A bulk donor with Weyl spin–orbit coupling, in a Zeeman field

In effective atomic units, H = ½p² + σ·p − 0.05σ_z − 1/r, with Pauli matrices σ. Enclose E, the lowest level with J_z = L_z + σ_z/2 = 3/2, in the 3D continuum.

Bounds, including intermediate ones, are rounded outwards (lower ones down, upper ones up). Gaps and percentages come from the printed numbers.

Without the attraction, H₀ has the lowest band ½p² − √(p_x² + p_y² + (p_z − 0.05)²). At its minimum the spin lies along the field, and the energy is E₀ = −1²/2 − 0.05 = −0.55.

Absorbing the coupling into a matrix gauge field costs at most (1 + 1 + 1)/2, so the diamagnetic inequality gives E ≥ −0.5 − 1.5 − 0.05 = −2.05. Giving 0.165p² to the attraction puts its lowest level in this sector, n = 2, at −0.125/0.33. Then the band of H₀ − 0.165p² starts at −1²/1.34 − 0.05 ≥ −0.7963. Together, E ≥ −1.1751. From above, the trial function r e^(−λr) with nℓ, m, spin = 2p, 1, ↑ has ⟨H⟩ = 0.5λ² − 0.5λ − 0.05, and λ = 0.5 gives E ≤ −0.175.

To prove E ≥ ε, show that H − ε has no negative eigenvalue. For a share t of the kinetic energy, write H − ε = [t(p² + λ²)/2 − 1/r] + W. The bracket is diagonal in the Sturmians, which are Coulomb functions with the common exponent λ and ⟨1/r⟩ = 1, here times i^ℓ. Its entries are tλn − 1, with n = radial nodes + ℓ + 1, so only the first few are negative. If W ≥ 0, then W ≥ WP(PWP)⁻¹PW for any projector P (Aronszajn), and with P on a few Sturmians that leaves a finite matrix. For one function φ, with w = ⟨s, Wφ⟩ on each Sturmian s, the determinant changes sign, so that one negative eigenvalue is lifted, if ⟨φ, Wφ⟩ + Σw²/(tλn − 1) < 0. Sturmians left out of a table have w = 0.

Take t = 0.28, λ = 1.5 and ε = −1.06. Then the band of H₀ − 0.14p² starts at −1²/1.44 − 0.05 = −67/90. That is at least ε + tλ²/2 = −0.745, so W ≥ 0. For the single Sturmian φ with nℓ, m, spin = 2p, 1, ↑,
  Wφ = [2.16/r − 0.065 + σ·p − 0.05σ_z]φ.
The table has each operator's element between s and φ at λ = 1. By scaling, w is their sum with the weights −0.065/1.5 ≈ −0.043333, 1 and −0.05/1.5 ≈ −0.033333, plus 2.16 for s = φ.
s (nℓ, m, spin) | overlap | σ·p | σ_z | w | tλn − 1 | w²/(tλn − 1)
2p, 1, ↑ | 2 | 0 | 2 | 2.007 | −0.16 | −25.18
3p, 1, ↑ | −1 | 0 | −1 | 0.07667 | 0.26 | 0.02261
3d, 2, ↓ | 0 | −2 | 0 | −2.000 | 0.26 | 15.38
3d, 1, ↑ | 0 | 1 | 0 | 1.000 | 0.26 | 3.846
The last column and ⟨φ, Wφ⟩ = 2.007 add up to −3.9 < 0. That lifts the bracket's only negative entry, so E ≥ −1.06.

A mixture φ = Σ c·s does better, at t = 0.33, λ = 1.1 and ε = −1.011. Then the band of H₀ − 0.165p² starts at −1²/1.34 − 0.05 ≥ −0.79627. That covers ε + tλ²/2 = −0.81135. With ⟨X⟩ for ⟨s, Xφ⟩ at λ = 1.1,
  w = ⟨s, Wφ⟩ = 0.737·n·c + 0.406⟨1⟩ + ⟨σ·p⟩ − 0.05⟨σ_z⟩.
s (nℓ, m, spin) | c | ⟨1⟩ | ⟨σ·p⟩ | ⟨σ_z⟩ | w | tλn − 1 | w²/(tλn − 1)
2p, 1, ↑ | 15 | 26.364 | −20.000 | 26.364 | 11.496 | −0.274 | −482.33
3p, 1, ↑ | 1 | −10.909 | 0 | −10.909 | −1.6726 | 0.089 | 31.434
3d, 2, ↓ | 8 | 21.818 | −30.000 | −21.818 | −2.3630 | 0.089 | 62.739
3d, 1, ↑ | −4 | −10.909 | 15.000 | −10.909 | 2.2724 | 0.089 | 58.020
4p, 1, ↑ | 0 | −1.4374 | 6.3246 | −1.4374 | 5.8129 | 0.452 | 74.756
4d, 2, ↓ | 0 | −8.9072 | −2.4495 | 8.9072 | −6.5112 | 0.452 | 93.796
4d, 1, ↑ | 0 | 4.4536 | 1.2247 | 4.4536 | 2.8102 | 0.452 | 17.472
Here Σ cw = 142.8 and the last column sums to −144.1. Their total is negative, so E ≥ −1.011.

Now P takes all Sturmians with n ≤ N. The upper bound is Rayleigh–Ritz's in the same shells, with its own λ, and both are checked in interval arithmetic.
N | functions | λ | t | lower | upper | gap/binding | seconds, given λ
2 | 1 | 1.4 | 0.3 | −1.06 | −0.17 | 2.2 | 0.009
3 | 4 | 1.4 | 0.264 | −0.990 | −0.903 | 0.22 | 0.01
4 | 9 | 1.4 | 0.25 | −0.964 | −0.930 | 0.085 | 0.009
6 | 25 | 1.4 | 0.24 | −0.9492 | −0.9468 | 0.0060 | 0.01
8 | 49 | 1.4 | 0.24 | −0.947997 | −0.947855 | 3.6e-4 | 0.01
11 | 100 | 1.4 | 0.24 | −0.94792703 | −0.94792539 | 4.1e-6 | 0.02
15 | 196 | 1.4 | 0.24 | −0.9479262304 | −0.9479262263 | 1.0e-8 | 0.05
The binding energy obeys 0.3979262263 ≤ E₀ − E ≤ 0.3979262304, and relative gaps use its lower end. The earlier lower bounds fall short of the best upper one by 277% (diamagnetic inequality), 57% (shared kinetic energy), 28% (one-function projection) and 16% (mixture).

Perturbation theory from −1/8 adds −0.05 at first order, and −2.5 (ℓ = 2) at second order. Its total, −2.68, is below the best lower bound by 435% of the binding energy.

Keeping only the lowest angular momenta, at N = 8 and the same λ, with t searched afresh:
max ℓ | its weight in ψ at N = 15 (uncertified) | lower | upper
1 | 0.5448 | −1.06 | −0.17
2 | 0.4485 | −0.9502 | −0.9458
3 | 0.0066 | −0.948006 | −0.947833
4 | 5.4e-5 | −0.947997 | −0.947855
5 | 3.2e-7 | −0.947997 | −0.947855

The best Ritz function's moments (uncertified), with the first trial's in brackets, are ⟨1/r⟩ ≈ 0.554 (0.250), ⟨r⟩ ≈ 2.12 (5.00), ⟨σ·p⟩ ≈ −1.30 (0) and ⟨σ_z⟩ ≈ 0.386 (1.00).

Other levels, bounded the same way:
sector | level | lower | upper | level − E ≥ | ≤
J_z = 1/2 | 1 | −1.43997 | −1.43996 | −0.49205 | −0.49203
J_z = −1/2 | 1 | −1.39016 | −1.39015 | −0.44224 | −0.44222
J_z = −3/2 | 1 | −0.92214 | −0.92212 | 0.02578 | 0.02581

Varying the Zeeman field:
Zeeman field | E₀ | binding at least | at most
0 | −0.5 | 0.43162 | 0.43163
0.025 | −0.525 | 0.41399 | 0.41400
0.05 | −0.55 | 0.39792 | 0.39793
0.1 | −0.6 | 0.36988 | 0.36989
0.2 | −0.7 | 0.32666 | 0.32668